The equation of state of the Hubbard model with exchange on the chain

Spin-½ electrons move on an infinite one-dimensional lattice. The bonds are j–(j+1). Each site has two bonds.

  H = Σ_bonds [−t T_ij + J S_i·S_j] + Σ_sites U d_i,

with T_ij = Σ_σ (c†_iσ c_jσ + h.c.), n_i = n_i↑ + n_i↓, d_i = n_i↑ n_i↓ and S_i the spin at i. Here t = 1, J = −0.4 and U = 10. Let e(n) be the ground-state energy per site at n electrons per site. What do bounds on it prove about the chemical potential, the charge gap at n = 1 and phase separation?

Bounds are rounded outwards (lower ones down, upper ones up), the lines' intercepts down and trial values Φ up; a tiny safety margin can shift even round values. Percentages come from the printed numbers.

Lower bounds come from Anderson's argument. In a symmetry-averaged state equivalent terms have equal means, so one cell of H − μ Σ n_i has the same mean as any cluster operator h with the same total coefficient for each type of term. That mean is at least the lowest level of h over all particle numbers. The coefficients are optimized on the sites 0 1 2 3, and then on 0 1 2 3 4 5 6 7, there with T_ij and S_i·S_j allowed on further pairs, in 10 s a point. Upper bounds are from matrix-product states of bond dimension up to 56. The gap between the two is given relative to the energy that the upper bound gains over uncorrelated sites, filled at random so as to minimize just the on-site terms.

At n = 1, with sites numbered from 1 as listed, the coefficients on four sites, at μ = 5, round to
  h = −0.5(T_12 + T_34)/2 − 0.5 T_23 − 0.2(S_1·S_2 + S_3·S_4)/2 − 0.2 S_2·S_3 + 0.43(d_1 + d_4)/2 + 9.57(d_2 + d_3)/2 − 0.22(n_1 + n_4)/2 − 4.78(n_2 + n_3)/2.
With 0, 1, 2, … electrons the lowest levels are about 0.00, −2.91, −4.90, −5.03, −5.118, −5.03, −4.91, −2.92, 0.00. The proved minimum gives e ≥ −5.1184 + 5 = −0.1184.

The table's other lower bounds, including all those on 8 sites, come from separate certificates that are not shown. Unless stated otherwise, what follows uses the better lower bound in each row. Each certificate holds at every density, as a line of slope μ below e(n).
n | lower bound, 4 sites | lower bound, 8 sites | upper bound | uncorrelated sites | gap | the better bound's line
1/5 | −0.4001 | −0.3821 | −0.3753 | 0 | 1.8% | −0.0417 − 1.702n
1/4 | −0.5001 | −0.4648 | −0.4529 | 0 | 2.6% | −0.0671 − 1.591n
1/3 | −0.5979 | −0.5708 | −0.5593 | 0 | 2.1% | −0.1865 − 1.153n
1/2 | −0.7477 | −0.6870 | −0.6681 | 0 | 2.8% | −0.6205 − 0.133n
2/3 | −0.6792 | −0.6371 | −0.6204 | 0 | 2.7% | −1.1725 + 0.803n
3/4 | −0.6153 | −0.5571 | −0.5371 | 0 | 3.7% | −1.4256 + 1.158n
4/5 | −0.5283 | −0.4854 | −0.4695 | 0 | 3.4% | −1.6886 + 1.504n
1 | −0.1184 | −0.1031 | −0.1025 | 0 | 0.59% | −5.1011 + 4.998n
5/4 | 1.8847 | 1.9429 | 1.9629 | 2.5000 | 3.7% | −8.9359 + 8.703n
Exactly, e(0) = 0 and e(2) = 10.

Since e is convex, its slopes on either side of n lie between those of any chords to a lower and a higher density. The best chords give:
  n = 1/5: μ ≥ (−0.3821 − 0)/0.2 ≥ −1.92 and μ ≤ (−0.4529 + 0.3821)/0.05 ≤ −1.41
  n = 1/4: μ ≥ (−0.4648 + 0.3753)/0.05 ≥ −1.79 and μ ≤ (−0.5593 + 0.4648)/(1/12) ≤ −1.13
  n = 1/3: μ ≥ (−0.5708 + 0.4529)/(1/12) ≥ −1.42 and μ ≤ (−0.6681 + 0.5708)/(1/6) ≤ −0.58
  n = 1/2: μ ≥ (−0.6870 + 0.5593)/(1/6) ≥ −0.77 and μ ≤ (−0.6204 + 0.6870)/(1/6) ≤ 0.40
  n = 2/3: μ ≥ (−0.6371 + 0.6681)/(1/6) ≥ 0.18 and μ ≤ (−0.5371 + 0.6371)/(1/12) ≤ 1.20
  n = 3/4: μ ≥ (−0.5571 + 0.6204)/(1/12) ≥ 0.75 and μ ≤ (−0.4695 + 0.5571)/0.05 ≤ 1.76
  n = 4/5: μ ≥ (−0.4854 + 0.5371)/0.05 ≥ 1.03 and μ ≤ (−0.1025 + 0.4854)/0.2 ≤ 1.92
  n = 1: μ ≥ (−0.1031 + 0.4695)/0.2 ≥ 1.83 and μ ≤ (1.9629 + 0.1031)/0.25 ≤ 8.27
  n = 5/4: μ ≥ (1.9429 + 0.1025)/0.25 ≥ 8.18 and μ ≤ (10 − 1.9429)/0.75 ≤ 10.75
The charge gap at n = 1, the jump of the slope, is at most 8.27 − 1.83 = 6.44. Chords cannot show that it is positive.

If two densities coexist, e is linear between them. That rules out these pairs, and any that enclose them:
  0 and 1/4: mixed with weights 1/5 and 4/5, they have energy at least −0.3719, but e(1/5) ≤ −0.3753;
  1/5 and 1/3: mixed with weights 5/8 and 3/8, they have energy at least −0.45287, but e(1/4) ≤ −0.4529;
  1/4 and 1/2: mixed with weights 2/3 and 1/3, they have energy at least −0.5389, but e(1/3) ≤ −0.5593;
  1/3 and 2/3: mixed with weights 1/2 and 1/2, they have energy at least −0.6040, but e(1/2) ≤ −0.6681;
  1/2 and 3/4: mixed with weights 1/3 and 2/3, they have energy at least −0.6004, but e(2/3) ≤ −0.6204;
  3/4 and 1: mixed with weights 4/5 and 1/5, they have energy at least −0.4663, but e(4/5) ≤ −0.4695;
  4/5 and 5/4: mixed with weights 5/9 and 4/9, they have energy at least 0.5938, but e(1) ≤ −0.1025;
  1 and 2: mixed with weights 3/4 and 1/4, they have energy at least 2.4226, but e(5/4) ≤ 1.9629.

At a given μ the density minimizes e − μn. A line a + sn and a trial value Φ of e − μn then require a + (s − μ)n ≤ Φ.
  At μ = 0.5 the state with n = 2/3 reaches −0.9537, so n ≥ (−0.9537 + 0.6205)/(−0.133 − 0.5) ≥ 0.52 and n ≤ (−0.9537 + 1.4256)/(1.158 − 0.5) ≤ 0.72.
  At μ = 2.5 the state with n = 1 reaches −2.6025, so n ≥ (−2.6025 + 1.6886)/(1.504 − 2.5) ≥ 0.91 and n ≤ (−2.6025 + 5.1011)/(4.998 − 2.5) ≤ 1.01.
  At μ = 4.5 the state with n = 1 reaches −4.6025, so n ≥ (−4.6025 + 1.6886)/(1.504 − 4.5) ≥ 0.97 and n ≤ (−4.6025 + 5.1011)/(4.998 − 4.5) ≤ 1.01.
  At μ = 6.5 the state with n = 1 reaches −6.6025, so n ≥ (−6.6025 + 5.1011)/(4.998 − 6.5) ≥ 0.99 and n ≤ (−6.6025 + 8.9359)/(8.703 − 6.5) ≤ 1.06.